Excited levels of the field of an exponential charge, bounded by tangent power laws

In the continuum in three dimensions, H = −½∇² + V(r) in atomic units, with V(r) = −1/r + (1/r + 0.1)e^(−0.2r). A level (n,ℓ) has n radial nodes and angular momentum ℓ. Bound (0,5), (1,4), (4,0), (1,5), (0,8), (3,4), (6,0) and (2,8), with errors relative to each level's binding energy.

Bounds are rounded outwards (lower ones down, upper ones up). Errors and gaps come from the printed numbers.

Here V′ = 1/r² + (−1/r² − 0.2/r − 0.02)e^(−0.2r) is positive, and V″ = (2/r³ + 0.4/r² + 0.04/r + 0.004)e^(−0.2r) − 2/r³. If V is a convex function of h(r), each tangent c + a h lies below V and bounds every level from below, by min–max. Concavity gives upper bounds. Any contact radius t is valid. The tables round the best t, and give the tangent's a and c, the level in the potential a h, and the bound that results. Errors are measured from the middle of the node count's intervals, in the last table.

For h = −1/r, rV″ + 2V′ = 0.004r e^(−0.2r) is positive, so V is convex in h. Then a = 1 − 0.02(50 + 10t + t²)e^(−0.2t) and c = −0.02(5 + t)e^(−0.2t). The Coulomb levels give E ≥ c − 0.5a²/N², with N = n + ℓ + 1. This is best where t³V′ = t − 0.02t(50 + 10t + t²)e^(−0.2t) equals N².
level | N | t | a | c | level of a h | lower | error
(0,5) | 6 | 37 | 0.97813 | −0.000513 | −0.013288 | −0.01381 | 1.4%
(1,4) | 6 | 37 | 0.97813 | −0.000513 | −0.013288 | −0.01381 | 5.7%
(4,0) | 5 | 27 | 0.9052 | −0.00289 | −0.01639 | −0.0193 | 59%
(1,5) | 7 | 49 | 0.99674 | −0.000060 | −0.010138 | −0.01020 | 2.1%
(0,8) | 9 | 81 | 0.99998633 | −0.000000158 | −0.006172671 | −0.00617283 | 0.0099%
(3,4) | 8 | 64 | 0.9997 | −0.000004 | −0.007808 | −0.00782 | 5.1%
(6,0) | 7 | 49 | 0.99674 | −0.000060 | −0.010138 | −0.01020 | 44%
(2,8) | 11 | 121 | 1.000000 | −8×10⁻¹¹ | −0.004132231 | −0.00413224 | 0.024%

For h = r², rV″ − V′ = (3/r² + 0.6/r + 0.06 + 0.004r)e^(−0.2r) − 3/r² is negative, so V is concave in h. Then a = 0.5/t³ − 0.01(50 + 10t + t²)e^(−0.2t)/t³ and c = (1.5/t + 0.2 + 0.01t)e^(−0.2t) − 1.5/t. The oscillator gives E ≤ c + M√(0.5a), with M = 4n + 2ℓ + 3. This is best where t³V′ = t − 0.02t(50 + 10t + t²)e^(−0.2t) equals 0.25M².
level | M | t | a | c | level of a h | upper | error
(0,5) | 13 | 43 | 6.235×10⁻⁶ | −0.03476 | 0.02295 | −0.0118 | 13%
(1,4) | 15 | 56 | 2.844×10⁻⁶ | −0.02677 | 0.01789 | −0.0088 | 33%
(4,0) | 19 | 90 | 6.859×10⁻⁷ | −0.01667 | 0.01113 | −0.0055 | 55%
(1,5) | 17 | 72 | 1.3395×10⁻⁶ | −0.020833 | 0.013913 | −0.00692 | 31%
(0,8) | 19 | 90 | 6.8587×10⁻⁷ | −0.016667 | 0.011127 | −0.00554 | 10%
(3,4) | 23 | 132 | 2.174×10⁻⁷ | −0.011364 | 0.007583 | −0.00378 | 49%
(6,0) | 27 | 182 | 8.294×10⁻⁸ | −0.008242 | 0.005498 | −0.00274 | 61%
(2,8) | 27 | 182 | 8.294×10⁻⁸ | −0.008242 | 0.005498 | −0.00274 | 34%

A validated node count gives the true levels. They are shown with the gap between the best bounds above, the uncertified mean radius, and the local power 1 + rV″/V′ there:
level | E between | envelope gap | ⟨r⟩ | power
(0,5) | −0.013620 and −0.013619 | 15% | 40.7 | −0.92
(1,4) | −0.013060 and −0.013059 | 38% | 47.9 | −0.97
(4,0) | −0.01216 and −0.01215 | 114% | 60.8 | −1.00
(1,5) | −0.009994 and −0.009993 | 33% | 60.5 | −1.00
(0,8) | −0.006172221 and −0.006172220 | 10% | 85.5 | −1.00
(3,4) | −0.007438 and −0.007437 | 54% | 91.2 | −1.00
(6,0) | −0.007101 and −0.007100 | 105% | 105 | −1.00
(2,8) | −0.004131258 and −0.004131256 | 34% | 146 | −1.00

Of the seven steps between these levels in order of energy, the envelopes prove (0,8) < (2,8). Convexity in −1/r itself (Baumgartner–Grosse–Martin) puts (1,4) above (0,5), in fact by 0.00056.